Quenched free energy of a disordered Ising ladder

Ising spins ± sit on an infinite two-leg ladder. A step adds a rung, with weight u if its spins are equal or v if not, times x and y for equal spins along the first and second leg. Steps are independently of type A with (u, v) = (5, 1) or B with (u, v) = (1, 5), with probabilities 3/4 and 1/4, and x = 2 and y = 2 throughout. Bound γ = lim ⟨ln Z⟩/N = −βf per step.

Bounds are rounded outwards (lower ones down, upper ones up), as are the least and greatest ratios below. Gaps come from the printed numbers.

The state is the last rung, parallel or opposite. From the old state (row) to the new (column), the transfer matrices are A = [25 4; 20 5] and B = [5 20; 4 25].

By Jensen, averaging Z itself bounds γ from above: (3/4)A + (1/4)B = [20 8; 16 10] has the characteristic polynomial λ² − 30λ + 72 and top eigenvalue 15 + 3√17 ≈ 27.3693, so γ ≤ 3.3095. Multiplying each type's matrix by some c > 0 only adds ⟨ln c⟩ to γ, but can improve this annealed bound (Morita). Annealing shifts the types' frequencies to 0.770 and 0.230, and c = (9, 10) counters that. It gives [725 308; 580 385]/4, with eigenvalue (555 + 6√5765)/4 ≈ 252.6414, and subtracting (3/4) ln 9 + (1/4) ln 10 leaves γ ≤ 3.3085. Such weights on runs of 2, 3 and 4 steps give 3.3077124, 3.3077098 and 3.3077098. From below, ln Z is convex in the entries' logarithms, so each entry may be replaced by its geometric mean: [16.7185 5.98140; 13.3748 7.47674] has eigenvalue 22.1650, and γ ≥ 3.0985.

End the product of matrices with the column e = (1, 1), which doesn't change γ. A step M after the k steps W multiplies Z by a weighted mean of the ratios of WMe's components to We's, whatever came earlier. So the mean logarithms of the least and greatest ratio bound γ.
k = 0: Ae = (29, 25): 25 to 29; Be = (25, 29): 25 to 29. So ln 25 ≤ γ ≤ ln 29, or 3.218 ≤ γ ≤ 3.368.
k = 1: AAe = (825, 705): 141/5 to 825/29; ABe = (741, 645): 741/29 to 129/5; BAe = (645, 741): 741/29 to 129/5; BBe = (705, 825): 141/5 to 825/29. So (5/8) ln(141/5) + (3/8) ln(741/29) ≤ γ ≤ (5/8) ln(825/29) + (3/8) ln(129/5), or 3.3023 ≤ γ ≤ 3.3115.
k = 2: AAAe = (23445, 20025): 1335/47 to 1563/55; AABe = (21105, 18045): 1407/55 to 1203/47; ABAe = (19089, 16605): 1107/43 to 25.762; ABBe = (20925, 18225): 28.238 to 1215/43; BAAe = (18225, 20925): 28.238 to 1215/43; BABe = (16605, 19089): 1107/43 to 25.762; BBAe = (18045, 21105): 1407/55 to 1203/47; BBBe = (20025, 23445): 1335/47 to 1563/55. The unrounded ratios give 3.30738 ≤ γ ≤ 3.30794.
k = 3: AAAAe = (666225, 569025): 2529/89 to 28.417; AAABe = (599805, 512325): 25.583 to 2277/89; AABAe = (543645, 464805): 25.758 to 25.760; AABBe = (596025, 509625): 28.240 to 28.242; ABAAe = (539325, 469125): 28.252 to 28.254; ABABe = (491481, 427545): 25.746 to 25.748; ABBAe = (535545, 466425): 691/27 to 25.594; ABBBe = (594405, 517725): 28.406 to 767/27; BAAAe = (517725, 594405): 28.406 to 767/27; BAABe = (466425, 535545): 691/27 to 25.594; BABAe = (427545, 491481): 25.746 to 25.748; BABBe = (469125, 539325): 28.252 to 28.254; BBAAe = (509625, 596025): 28.240 to 28.242; BBABe = (464805, 543645): 25.758 to 25.760; BBBAe = (512325, 599805): 25.583 to 2277/89; BBBBe = (569025, 666225): 2529/89 to 28.417. The unrounded ratios give 3.307689 ≤ γ ≤ 3.307724.

Gaps are relative to the plain annealed bound's excess over the last row's midpoint, 0.0018.
k | sequences | γ ≥ | γ ≤ | gap | time
3 | 16 | 3.307689 | 3.307724 | 1.9% | <0.01 s
4 | 32 | 3.3077085 | 3.3077106 | 0.12% | <0.01 s
5 | 64 | 3.30770964 | 3.30770977 | 0.0072% | <0.01 s

The periodic chain AABA grows at 3.2946 per step, below γ. Long pure stretches, with eigenvalues 15 + 6√5 and 15 + 6√5, give 3.3470, above γ.